Cutting a C₂₀H₁₄ hydrocarbon with four hexagons into fragments: lower bounds in the Hubbard model

The molecule is C₂₀H₁₄, with the SMILES C=Cc1ccc2ccc3ccc4ccccc4c3c2c1. Its 20 carbons, numbered in that order, have one π orbital each, and the 23 bonds are 1–2–…–20, 3–20, 6–19, 9–18 and 12–17. The Hamiltonian is H = −t Σ hᵢⱼ + U Σ nᵢ↑nᵢ↓, where hᵢⱼ = Σσ (c†ᵢσ cⱼσ + h.c.) hops along a bond. Here t = 1 and U = 3, so energies are in units of t.

We bound E₀, the lowest energy of this finite lattice model with 20 π electrons, using interacting pieces of at most six atoms.

Bounds are rounded outwards (lower ones down, upper ones up), unless marked “about”. Gaps and percentages come from the printed numbers.

From above, the best determinant found, which breaks spin symmetry with |n↑ − n↓| up to 0.77, gives −13.382 and a matrix-product state of bond dimension 300 gives E₀ ≤ −15.640, with a hopping energy of −24.6. For a lower bound, put xᵢ = nᵢ − 1 and qᵢ = xᵢ²/2. Since Σxᵢ = 0, the on-site terms equal 3Σqᵢ. If H is cut into pieces, E₀ is at least the sum of their lowest eigenvalues, each taken over all electron numbers N and spins S (Anderson's bound).

Start with the hexagons with linking pieces. A linking piece is a bond that those rings miss, with its neighbours if that makes at most six. Each term is shared equally among those of the five pieces that contain it. Like pieces share a row.

piece | how many | N, S | energy ≥
−(h₁₂ + h₂₃) − (1/2)(h₃₄ + h₃,₂₀) + 3(q₁ + q₂) + (3/2)(q₃ + q₄ + q₂₀) | 1 | 5, 1/2 | −2.199
−(1/2)(h₃₄ + h₃,₂₀ + h₆,₁₉) − (h₄₅ + h₅₆ + h₁₉,₂₀) + (3/2)(q₃ + q₄ + q₆ + q₁₉ + q₂₀) + 3q₅ | 1 | 6, 0 | −3.952
−(h₆₇ + h₇₈ + h₈₉ + h₁₈,₁₉) − (1/2)(h₆,₁₉ + h₉,₁₈) + (3/2)(q₆ + q₉ + q₁₈ + q₁₉) + 3(q₇ + q₈) | 2 | 6, 0 | −4.425
−(h₁₂,₁₃ + h₁₃,₁₄ + h₁₄,₁₅ + h₁₅,₁₆ + h₁₆,₁₇) − (1/2)h₁₂,₁₇ + (3/2)(q₁₂ + q₁₇) + 3(q₁₃ + q₁₄ + q₁₅ + q₁₆) | 1 | 6, 0 | −4.374

So E₀ ≥ −2.199 − 3.952 − 2×4.425 − 4.374 = −19.375. The pieces' ground states disagree: ⟨h₃₄⟩ is 1.00 in {1, 2, 3, 4, 20} but 1.27 in {3, 4, 5, 6, 19, 20} (the trial state has 1.01), and ⟨q₂₀⟩ is 0.070 in {1, 2, 3, 4, 20} but 0.181 in {3, 4, 5, 6, 19, 20} (the trial state has 0.144). Moving a little of a term to the piece where it contributes the higher energy raises the sum.

The next table tunes the shares, then adds a free-electron piece that spans the whole graph (its minimum is −Σ|one-electron levels|), and then lets overlapping pieces trade terms Sᵢ·Sⱼ, xᵢxⱼ and longer hops that cancel in the sum. A piece that lies inside a larger one is dropped.

pieces | how many | atoms in each | equal | tuned | free piece | trades | gap/hopping energy | seconds
bonds | 23 | 2 | −33.47 | −33.39 | −23.78 | −23.78 | 33% | 4.2
stars (an atom and its neighbours) | 19 | 3–4 | −20.38 | −18.27 | −18.27 | −18.22 | 10% | 7.0
connected triples | 33 | 3 | −22.63 | −20.89 | −19.81 | −19.77 | 17% | 16
hexagons with linking pieces | 5 | 5–6 | −19.38 | −19.14 | −18.34 | −18.09 | 10% | 12
connected sets of four | 55 | 4 | −22.52 | −18.05 | −18.05 | −17.36 | 7.0% | 94
bonds with all their neighbours | 22 | 4–6 | −20.26 | −17.74 | −17.74 | −16.82 | 4.8% | 100

For the bonds with all their neighbours, the three steps remove 55%, 0% and 20% of the equal shares' gap. The connected sets of four end above the hexagons with linking pieces, although the latter have up to six atoms. Without the free piece, the tuned bonds do worse than simply dropping U, which gives about −27.62.

Here is a whole certificate on the stars, with the shares from the column “tuned” rounded. A piece's slack is its mean in the trial state less its bound.

piece | copies | N, S | energy ≥ | slack
−h₁₂ − 0.5h₂₃ + 3(q₁ + q₂) − 0.1q₃ | 1 | 2, 0 or 4, 0 | −1.196 | 0.018
−0.5h₂₃ − 0.6h₃₄ − 0.8h₃,₂₀ + 3.2q₃ + 0.1q₄ + 0.7q₂₀ | 1 | 4, 1 | −1.460 | 0.190
−0.4h₃₄ − 0.5h₄₅ − 0.1q₃ + 2.3q₄ + 0.5q₅ | 1 | 3, 1/2 | −0.766 | 0.112
−0.2(h₃,₂₀ + h₁₉,₂₀) + 1.5q₂₀ | 1 | tie, 2 to 4 electrons | −0.304 | 0.077
−0.5h₄₅ − 0.4h₅₆ + 0.6q₄ + 2.4q₅ − 0.1q₆ | 1 | 3, 1/2 | −0.739 | 0.117
−0.6(h₅₆ + h₆₇) − 0.5h₆,₁₉ + 0.1(q₅ + q₇) + 3.2q₆ | 1 | 4, 1 | −1.300 | 0.204
−0.4h₆₇ − 0.5h₇₈ − 0.1q₆ + 2.4q₇ + 0.6q₈ | 1 | 3, 1/2 | −0.739 | 0.114
−0.5h₆,₁₉ − 0.6h₁₈,₁₉ − 0.8h₁₉,₂₀ + 3q₁₉ + 0.8q₂₀ | 1 | tie, 3 to 5 electrons | −1.490 | 0.246
−0.5h₇₈ − 0.4h₈₉ + 0.5q₇ + 2.3q₈ − 0.1q₉ | 1 | 3, 1/2 | −0.766 | 0.112
−0.6(h₈₉ + h₉,₁₀ + h₉,₁₈) + 0.1q₈ + 3.2q₉ | 1 | tie, 3 to 5 electrons | −1.415 | 0.204
−0.4h₉,₁₀ − 0.5h₁₀,₁₁ − 0.1q₉ + 2.4q₁₀ + 0.6q₁₁ | 1 | 3, 1/2 | −0.739 | 0.111
−0.4(h₉,₁₈ + h₁₇,₁₈ + h₁₈,₁₉) + 3q₁₈ | 1 | tie, 2 to 6 electrons | −0.826 | 0.185
−0.5h₁₀,₁₁ − 0.4h₁₁,₁₂ + 0.6q₁₀ + 2.3q₁₁ − 0.1q₁₂ | 1 | 3, 1/2 | −0.752 | 0.113
−0.6h₁₁,₁₂ − 0.7h₁₂,₁₃ − 0.5h₁₂,₁₇ + 0.1q₁₁ + 3.2q₁₂ + 0.3q₁₃ | 1 | 4, 1 | −1.389 | 0.214
−0.3h₁₂,₁₃ − 0.4h₁₃,₁₄ − 0.1q₁₂ + 2q₁₃ + 0.3q₁₄ | 1 | 2, 0 or 4, 0 | −0.594 | 0.102
−0.5h₁₂,₁₇ − 0.7h₁₆,₁₇ − 0.6h₁₇,₁₈ + 0.3q₁₆ + 3.1q₁₇ | 1 | tie, 3 to 5 electrons | −1.418 | 0.227
−0.6h₁₃,₁₄ − 0.5h₁₄,₁₅ + 0.7q₁₃ + 2.9q₁₄ − 0.2q₁₅ | 1 | 2, 0 or 4, 0 | −0.925 | 0.124
−0.5h₁₄,₁₅ − 0.6h₁₅,₁₆ − 0.2q₁₄ + 2.9q₁₅ + 0.6q₁₆ | 1 | 2, 0 or 4, 0 | −0.942 | 0.128
−0.4h₁₅,₁₆ − 0.3h₁₆,₁₇ + 0.3q₁₅ + 2.1q₁₆ − 0.1q₁₇ | 1 | 2, 0 or 4, 0 | −0.581 | 0.102

So E₀ ≥ −1.196 − 1.460 − 0.766 − 0.304 − 0.739 − 1.300 − 0.739 − 1.490 − 0.766 − 1.415 − 0.739 − 0.826 − 0.752 − 1.389 − 0.594 − 1.418 − 0.925 − 0.942 − 0.581 = −18.341. The slacks add up to 2.700, which is this certificate's gap up to rounding, and 9% of that lies in the piece on {6, 18, 19, 20}. The best entry in the table of all the cuts gives −16.82 ≤ E₀ ≤ −15.640.